Boundary terms in a cluster bound for the spinless t–V model on a two-dimensional net with hexagons and four sites per cell at n = 1/2

Spinless fermions move on an infinite two-dimensional lattice with sites A, B, C and D in each cell. Each cell's bonds, with the far end's cell offset in brackets, are of two types:
  α: A–D, C–D, B–A(1,0), B–C(1,1)
  β: B–D, D–B(0,1)
Coordination numbers are 2 for A and C, and 4 for B and D.

  H = Σ_bonds [−t T_ij + V q_i q_j],

with T_ij = c†_i c_j + h.c. and q_i = n_i − ½. Here t = 1 and V = −0.5. There are n = 1/2 fermions per site, or 2 per cell, and e is the ground-state energy per site.

Take the cluster B00 A10 B10 C10 D10 B11 C11, with sites numbered 1 to 7 in that order. Sites are named by position, so B10 is site B of cell (1,0). Which equalities between the means of equivalent operators raise its lower bound on e most, once the weights of H's own terms are optimized?

Bounds are rounded outwards (lower ones down, upper ones up). Gaps and percentages come from the printed numbers.

Averaging a ground state over the lattice's symmetries keeps its energy and gives equivalent terms equal means. The equivalent sites are A ~ C and B ~ D. So if a cluster operator h has the same total coefficient, for each type of term, as one cell of H, then 4e = ⟨h⟩, which is at least the lowest level λ of h over all sectors of particle number. Particle–hole symmetry makes a chemical potential unnecessary. A cluster's means refer to the lowest state of h, or to a mixture if there are several. The cluster has the bonds α 12 17 25 45, β 35 56. Equal weights give
  h = −(T_12 + T_17 + T_25 + T_35 + T_45 + T_56) − 0.5(q_1 q_2 + q_1 q_7 + q_2 q_5 + q_3 q_5 + q_4 q_5 + q_5 q_6),
and e ≥ −0.78759. The largest sector has 35 states. Some of the means that should agree are (uncertified)
  T_12 0.631, T_17 0.745, T_25 0.416, T_45 0.512;
  q_1 q_2 −0.088, q_1 q_7 −0.131, q_2 q_5 −0.021, q_4 q_5 −0.038.
The optimized weights round to
  h = −0.23 T_12 − 2 T_25 − 1.77 T_45 − 2(T_35 + T_56)/2 − 0.53 q_1 q_2 + 0.01 q_1 q_7 − 1.02 q_2 q_5 − 0.46 q_4 q_5 − (q_3 q_5 + q_5 q_6)/2.
With 0, 1, 2, … fermions the lowest levels are about −0.75, −2.959, −2.967, −2.966, −2.966, −2.967, −2.959, −0.75. The proved minimum gives e ≥ −2.96678/4 ≥ −0.74170. A separate certificate, not shown, has less rounded coefficients, and its own minimum over all particle numbers gives −0.74152.

Upper bounds come from trial states. Uncorrelated sites, filled at random, have energy 0. A Hartree–Fock state with about equal densities on equivalent sites gives e ≤ −0.69750. Separate strips holding 11/12 of the bonds, in matrix-product states of bond dimension 50, give e ≤ −0.66482. A gap is the distance from a lower bound to −0.69750, relative to the energy 0.69750 gained over the uncorrelated sites.

If operators F and G are equivalent in the lattice, a multiple of F − G may be added to h, and the best one forces ⟨F⟩ = ⟨G⟩. For the five types of operator whose means disagree most, among simple ones on up to three orbitals, imposing just the most violated relation gives
  T_57 − T_14, with mean 0.370: e ≥ −0.73895;
  q_1 T_24 − q_5 T_27, with mean 0.130: e ≥ −0.73906;
  q_3 T_26 − q_6 T_34, with mean 0.117: e ≥ −0.74065;
  q_6 T_23 − q_3 T_46, with mean 0.117: e ≥ −0.74065;
  q_4 T_15 − q_7 T_15, with mean 0.114: e ≥ −0.73919.
Each step below makes such trials and keeps the best, reoptimizing all coefficients. An arrow is a translation, and ~ another symmetry.
step | F | G | their sites | ⟨F⟩, ⟨G⟩ before | both after | lower bound | its rise as a share of the starting gap
1 | T_57 | T_14 | D10 C11 ~ B00 C10 | −0.004, −0.374 | −0.059 | −0.73895 | 5.8%
2 | q_2 T_36 | q_4 T_36 | A10 B10 B11 ~ C10 B10 B11 | −0.049, −0.133 | −0.052 | −0.73752 | 3.2%
3 | q_6 q_7 | q_2 q_6 | B11 C11 ~ A10 B11 | 0.072, 0.023 | 0.016 | −0.73748 | 0.1%
4 | q_3 q_4 | q_2 q_6 | B10 C10 ~ A10 B11 | 0.037, 0.016 | 0.024 | −0.73740 | 0.2%
5 | q_4 q_6 | q_2 q_3 | C10 B11 ~ A10 B10 | 0.039, 0.017 | 0.026 | −0.73723 | 0.4%
6 | q_5 T_24 | q_1 T_27 | D10 A10 C10 ~ B00 A10 C11 | −0.195, −0.199 | −0.196 | −0.73713 | 0.2%
7 | q_2 T_67 | q_7 T_26 | A10 B11 C11 ~ C11 A10 B11 | 0.024, 0.013 | 0.031 | −0.73710 | 0.1%
8 | q_1 T_67 | q_1 T_26 | B00 B11 C11 ~ B00 A10 B11 | 0.119, 0.116 | 0.117 | −0.73709 | 0.02%

Optimizing the weights of H's terms imposes 8 relations and gives −0.74152. Whole families add to that:
family | more relations | lower bound | share of that gap closed
+ q_k T_ij | 15 | −0.73727 | 10%
+ T_ij | 1 | −0.73895 | 5.8%
+ q_i q_j | 5 | −0.73959 | 4.4%
+ the families on up to two orbitals together | 6 | −0.73720 | 10%
+ the families on up to three orbitals together | 21 | −0.73690 | 10%
The single families' largest mismatches at the optimized weights are q_1 T_24 0.118 against q_5 T_27 −0.012; T_57 −0.004 against T_14 −0.374; q_6 q_7 0.112 against q_2 q_6 0.029.
The last row took 0.2 s from a warm start, and the eight chosen relations reach 96% of its gain over their starting point.

The gap 0.03940 of the best bound splits among the terms of H by the difference of their uncertified means:
term | coefficient per site | mean in the bound | in the best trial state | part of the gap
T_ij on α bonds | −1 | 0.5927 | 0.5645 | 0.028
q_i q_j on α bonds | −0.5 | −0.0753 | −0.0797 | 0.002
T_ij on β bonds | −0.5 | 0.3739 | 0.3620 | 0.006
q_i q_j on β bonds | −0.25 | −0.0204 | −0.0328 | 0.003

Result: −0.73690 ≤ e ≤ −0.69750, a gap of 5.6%. The lower bound comes from adding the families on up to three orbitals together, by a separate certificate that is not shown.